The spin of six strongly repelling electrons on a seven-site cluster with 12 bonds

The seven sites have one orbital each, and the 12 bonds are 1–2–3–4–5, 1–4, 1–5, 1–6, 2–5, 2–7, 3–5, 3–7 and 4–6. The Hamiltonian is H = −Σ tᵢⱼhᵢⱼ + U Σ nᵢ↑nᵢ↓, where hᵢⱼ = Σσ (c†ᵢσ cⱼσ + h.c.) hops along a bond. The hopping tᵢⱼ is −0.3 on 1–6, 2–7, 3–7 and 4–6, and −1 on the other bonds.

This finite Hubbard model holds six electrons, and E(S) is its lowest energy with total spin S. Which spin does the ground state have at large U, and from which U on can that be proved?

Each U that suffices for the proof is rounded up, as are bounds marked ≤, and any U up to which a trial state wins is rounded down. Ratios and percentages come from the printed numbers.

The one-electron levels are −2, −1.275961, −0.424264, 0 (twice), 0.424264 and 3.275961. The fully polarized state fills the lowest six, for an energy of −3.2760 at any U. There is one hole, and the product of the matrix elements −t is positive around every loop, so Nagaoka's theorem puts that state among the lowest at U = ∞. Let T be the hopping, P project on states with no doubly occupied site, and Q = 1 − P. At U = ∞ only PTP is left.

S | multiplets in P | in Q | lowest of T | lowest of PTP
0 | 35 | 455 | −7.4005 | −2.84714
1 | 63 | 525 | −6.9762 | −3.25163
2 | 35 | 105 | −5.7002 | −3.26637
3 | 7 | 0 | −3.2760 | −3.27596

The septet wins at U = ∞, and since that state feels no repulsion, its energy E* ≈ −3.27596 is an upper bound at every U. For another spin, let γ be the height of PTP above E*, and κ the depth of T below E*, so that Q(H − E*)Q ≥ U − κ. With B = QTP, the Schur complement shows that this spin lies above E* once U > κ + ‖B(PTP − E*)⁻¹B†‖, and more crudely once U > κ + ‖B‖²/γ. For S = 2 the crude value is about 2.4242 + 14.12/0.00959. Keeping all of QHQ gives the exact U at which the spin passes E*. Each value is rounded up and verified (0.3 s in all), and covers every larger U.

S | κ | γ | ‖B‖² | U that suffices: crude | with the resolvent | with all of QHQ
0 | 4.1245 | 0.42882 | 18.36 | 47.0 | 19.6 | 14.2
1 | 3.7002 | 0.02433 | 18.36 | 759 | 37 | 32.2
2 | 2.4242 | 0.00959 | 14.12 | 1475 | 36.1 | 32.6

So the ground state is a septet for every U ≥ 32.6. The crude test asks for 45 times that, and the resolvent for 1.13 times. Trial states show where full polarization fails. Moving the top electron to the lowest orbital with its spin reversed gains 2.4243, and costs U times the double occupancy Σ⟨nᵢ↑⟩⟨nᵢ↓⟩ = 4×0.695×0.250 ≈ 0.695. A Gutzwiller factor g on the doubly occupied amplitudes trades one for the other.

g | ⟨T⟩ − E* ≤ | double occupancy ≤ | beats E* for U <
1 | −2.4242 | 0.69508 | 3.48
0.7 | −2.2622 | 0.52763 | 4.28
0.5 | −1.8172 | 0.36301 | 5.00
0.3 | −0.8743 | 0.17024 | 5.13
0.2 | −0.1885 | 0.08357 | 2.25
0.1 | 0.5946 | 0.02229 | never

The best state with one reversed spin beats E* up to U = 32.5. The threshold for full polarization therefore lies between 32.5 and 32.6. The table's best Gutzwiller state gets to 16% of the latter. Uncertified values of E(S) − E*, for the spins that depend on U, are:

U | S = 0 | S = 1 | S = 2
1 | −2.909 | −2.710 | −1.796
2 | −2.038 | −1.939 | −1.319
5 | −0.751 | −0.692 | −0.556
10 | −0.174 | −0.142 | −0.115
20 | 0.123 | −0.015 | −0.009
50 | 0.306 | 0.009 | 0.003
100 | 0.368 | 0.016 | 0.006

Other electron numbers N < 7 go the same way.

N | E* | other S | κ | γ | ‖B‖² | U with the resolvent | with all of QHQ
2 | −3.2760 (S = 1) | 0 | 0.7240 | 0.3821 | 13.24 | 11 | 7
3 | −3.9133 (S = 1/2) | 3/2 | −0.2131 | 0.2131 | 0.00 | 0 | 0
4 | −4.0145 (S = 0) | 1 | 1.6857 | 0.0223 | 14.60 | 197 | 193
4 | the same | 2 | −0.3143 | 0.3143 | 0.00 | 0 | 0
5 | −3.9904 (S = 1/2) | 3/2 | 1.7098 | 0.0087 | 14.61 | 506 | 502
5 | the same | 5/2 | −0.2902 | 0.2902 | 0.00 | 0 | 0